A quantum Hall bilayer at total filling 2/5 of graphene's N = 1 Landau level, with Yukawa repulsion

Spin-polarized electrons, half in each of two infinite planes, are confined to graphene's N = 1 Landau level, at total filling ν = 2/5, with no tunnelling. Lengths are in magnetic lengths ℓ, and energies in e²/ℓ. The pair potential is v(r) = exp(−2r)/r, with transform v̂(k) = 2π/√(k² + 4). The level's form factor is F = 1 − (1/4)x, with x = k². Between the layers it is v_o = v(√(r² + d²)), for separations d = 0.3, 1 and 3. We bound ε, the least interaction energy per particle less the uniform mean field, in this projected model.

Bounds are rounded outwards: lower ones and their terms down, and upper ones (the trial states' energies) up. Gaps and percentages come from the printed numbers.

A particle has on average aₘ ≥ 0 partners of relative angular momentum m in its own layer, and bₘ ≥ 0 in the other. The guiding centres Rⱼ have three nonnegative structure factors s = ⟨|Σⱼσⱼ exp(ik·Rⱼ)|²⟩/N, averaged over angles. In s₊, σ = 1 and the mean density's peak is removed; in s₋, σ = ±1 by layer; and in sₓ, σ flips the layer. With [f] = ∫s f exp(−x/2) dx, x = k² and Laguerre's Lₘ(x),

aₘ = 2/5 − 2(−1)ᵐ + ([Lₘ]₊ + [Lₘ]₋)/2, bₘ = 2/5 + ([Lₘ]₊ − [Lₘ]₋)/2, [Lₘ]ₓ = (−1)ᵐ(2 − bₘ).

The last relation holds because swapping a pair's labels is, by the statistics, swapping its positions. Likewise aₘ = 0 for even m. With U_± = F²(v̂ ± v̂_o)/(8π), ε = ε₀ + ([U₊]₊ + [U₋]₋)/2, where ε₀ = −½∫(U₊ + U₋) exp(−x/2) dx = −0.109058, rounded down. Since s ≥ 0, any W ≤ U has [W] ≤ [U], and any Y ≥ 0 has [Y] ≥ 0. A certificate is a W whose moment the constraints bound from below. Interval arithmetic proves each inequality for all x > 0.

d = 0.3.
W₊ = 0.086L₀ + 0.0355L₁ + 0.016L₂ + 0.0015L₃ = 0.139 − 0.072x + 0.0205x²/2 − 0.0015x³/6 ≤ U₊
W₋ = 0.034L₀ + 0.0145L₁ + 0.007L₂ + 0.0005L₃ = 0.056 − 0.03x + 0.0085x²/2 − 0.0005x³/6 ≤ U₋

x | 0.5 | 1.2 | 2 | 3.1 | 4 | 6.8 | 12.9
U₊ | 0.1380 | 0.0808 | 0.0378 | 0.0069 | 0 | 0.0512 | 0.3888
W₊ | 0.1055 | 0.0669 | 0.0340 | 0.0069 | −0.0010 | 0.0448 | 0.3792
U₋ | 0.0425 | 0.0266 | 0.0133 | 0.0026 | 0 | 0.0234 | 0.2134
W₋ | 0.0421 | 0.0260 | 0.0123 | 0.0014 | −0.0013 | 0.0223 | 0.1974

So [W₊]₊ + [W₋]₋ = 0.182 − 0.278ν + 0.052b₀ + 0.05a₁ + 0.021b₁ + 0.009b₂ + 0.002a₃ + 0.001b₃, and ε ≥ −0.10906 + 0.03540 = −0.07366.

d = 1.
W₊ = 0.069L₀ + 0.0288L₁ + 0.01325L₂ + 0.0015L₃ = 0.11255 − 0.0598x + 0.01775x²/2 − 0.0015x³/6 ≤ U₊
W₋ = 0.0633L₀ + 0.0272L₁ + 0.01265L₂ + 0.0015L₃ = 0.10465 − 0.057x + 0.01715x²/2 − 0.0015x³/6 ≤ U₋

x | 0.5 | 1.3 | 2 | 2.9 | 4 | 8.1 | 8.7 | 15
U₊ | 0.1010 | 0.0544 | 0.0277 | 0.0077 | 0 | 0.0778 | 0.0996 | 0.4393
W₊ | 0.0848 | 0.0493 | 0.0265 | 0.0077 | −0.0007 | 0.0776 | 0.0994 | 0.3687
U₋ | 0.0794 | 0.0445 | 0.0233 | 0.0067 | 0 | 0.0732 | 0.0941 | 0.4282
W₋ | 0.0783 | 0.0445 | 0.0230 | 0.0054 | −0.0022 | 0.0727 | 0.0932 | 0.3353

So [W₊]₊ + [W₋]₋ = 0.1984 − 0.2251ν + 0.0057b₀ + 0.056a₁ + 0.0016b₁ + 0.0006b₂ + 0.003a₃, and ε ≥ −0.109058 + 0.054180 = −0.054878.

d = 3.
W₊ = 0.07L₀ + 0.03005L₁ + 0.01385L₂ + 0.0019L₃ = 0.1158 − 0.06345x + 0.01955x²/2 − 0.0019x³/6 ≤ U₊
W₋ = 0.0699L₀ + 0.03005L₁ + 0.01385L₂ + 0.0019L₃ = 0.1157 − 0.06345x + 0.01955x²/2 − 0.0019x³/6 ≤ U₋

x | 0.5 | 1 | 1.8 | 2.9 | 4 | 7.6 | 10 | 15
U₊ | 0.09039 | 0.06297 | 0.03142 | 0.00720 | 0 | 0.05946 | 0.1503 | 0.4337
W₊ | 0.08648 | 0.06181 | 0.03141 | 0.00628 | −0.00187 | 0.05917 | 0.1421 | 0.2947
U₋ | 0.09007 | 0.06281 | 0.03138 | 0.00719 | 0 | 0.05945 | 0.1503 | 0.4337
W₋ | 0.08638 | 0.06171 | 0.03131 | 0.00618 | −0.00197 | 0.05907 | 0.1420 | 0.2946

So [W₊]₊ + [W₋]₋ = 0.2074 − 0.2316ν + 0.0001b₀ + 0.0601a₁ + 0.0038a₃, and ε ≥ −0.109058 + 0.057380 = −0.051678.

Upper bounds come from Hartree–Fock states. In a coherent one every electron is in the layers' even superposition, and in a staggered one each layer has its own shifted copy of the pattern. Six crystals that converged poorly are left out.

State | d = 0.3 | d = 1 | d = 3
coherent uniform occupation | −0.0328 | −0.02417 | −0.02184
coherent stripes | −0.0524 (period 3.8) | −0.03847 (period 3.8) | −0.03452 (period 3.8)
coherent triangular Wigner crystal | −0.0568 | −0.04173 | −0.03743
coherent triangular crystal of 2-particle bubbles | −0.0462 | −0.03394 | −0.03031
staggered stripes | −0.0500 (period 6.6) | −0.04367 (period 4.3) | −0.04329 (period 4.2)
staggered triangular Wigner crystal | −0.0548 | −0.04998 | −0.04881
staggered square Wigner crystal | −0.0591 | −0.05049 | −0.04838

Optimized lower bounds follow, first from the pair constraints up to a given m, and last with one group of them left out.

Constraints | d = 0.3 | d = 1 | d = 3 | Time
s ≥ 0 alone | −0.1091 | −0.10906 | −0.10906 | –
m ≤ 1 | −0.0937 | −0.08757 | −0.08700 | 0.06 s
m ≤ 3 | −0.0729 | −0.05477 | −0.05156 | 0.09 s
m ≤ 5 | −0.0729 | −0.05434 | −0.05005 | 0.1 s
m ≤ 7 | −0.0727 | −0.05432 | −0.04994 | 0.2 s
m ≤ 11 | −0.0723 | −0.05418 | −0.04994 | 0.3 s
m ≤ 15 | −0.0722 | −0.05411 | −0.04993 | 0.4 s
m ≤ 19 | −0.0722 | −0.05411 | −0.04993 | 0.6 s
m ≤ 19 without the statistics' zeros | −0.0726 | −0.05412 | −0.04994 | –
m ≤ 18 without aₘ ≥ 0 | −0.1051 | −0.10382 | −0.10372 | –
m ≤ 19 without bₘ ≥ 0 | −0.0779 | −0.05502 | −0.04995 | –
m ≤ 19 without sₓ ≥ 0 | −0.0722 | −0.05411 | −0.04993 | –

With gaps relative to the best trial energy:
At d = 0.3, −0.0722 ≤ ε ≤ −0.0591 (22%).
At d = 1, −0.05411 ≤ ε ≤ −0.05049 (7.2%).
At d = 3, −0.04993 ≤ ε ≤ −0.04881 (2.3%).

The first amplitudes at the relaxations' optima are uncertified, and 0 means under 0.0005.

m | 0 | 1 | 2 | 3 | 4 | 5 | 6 | 7
pseudopotential Vₘ in a layer | 0.147 | 0.0639 | 0.0310 | 0.00583 | 0.00172 | 0.000607 | 0.000240 | 0.000103
d = 0.3, Vₘ across | 0.0773 | 0.0354 | 0.0170 | 0.00486 | 0.00156 | 0.000568 | 0.000228 | 0.0000990
d = 0.3, aₘ | 0 | 0 | 0 | 0 | 0 | 1.94 | 0 | 0
d = 0.3, bₘ | 0 | 0 | 0 | 0.86 | 3.38 | 0 | 0 | 0
d = 1, Vₘ across | 0.0175 | 0.00876 | 0.00438 | 0.00184 | 0.000758 | 0.000322 | 0.000143 | 0.0000664
d = 1, aₘ | 0 | 0 | 0 | 0 | 0 | 1.81 | 0 | 0.13
d = 1, bₘ | 0 | 0 | 0 | 0.89 | 3.38 | 0 | 0 | 0
d = 3, Vₘ across | 0.000259 | 0.000153 | 0.0000891 | 0.0000512 | 0.0000291 | 0.0000165 | 9.42×10⁻⁶ | 5.41×10⁻⁶
d = 3, aₘ | 0 | 0 | 0 | 0 | 0 | 0 | 0 | 0.91
d = 3, bₘ | 0 | 0 | 0.70 | 2.49 | 0 | 0 | 0 | 0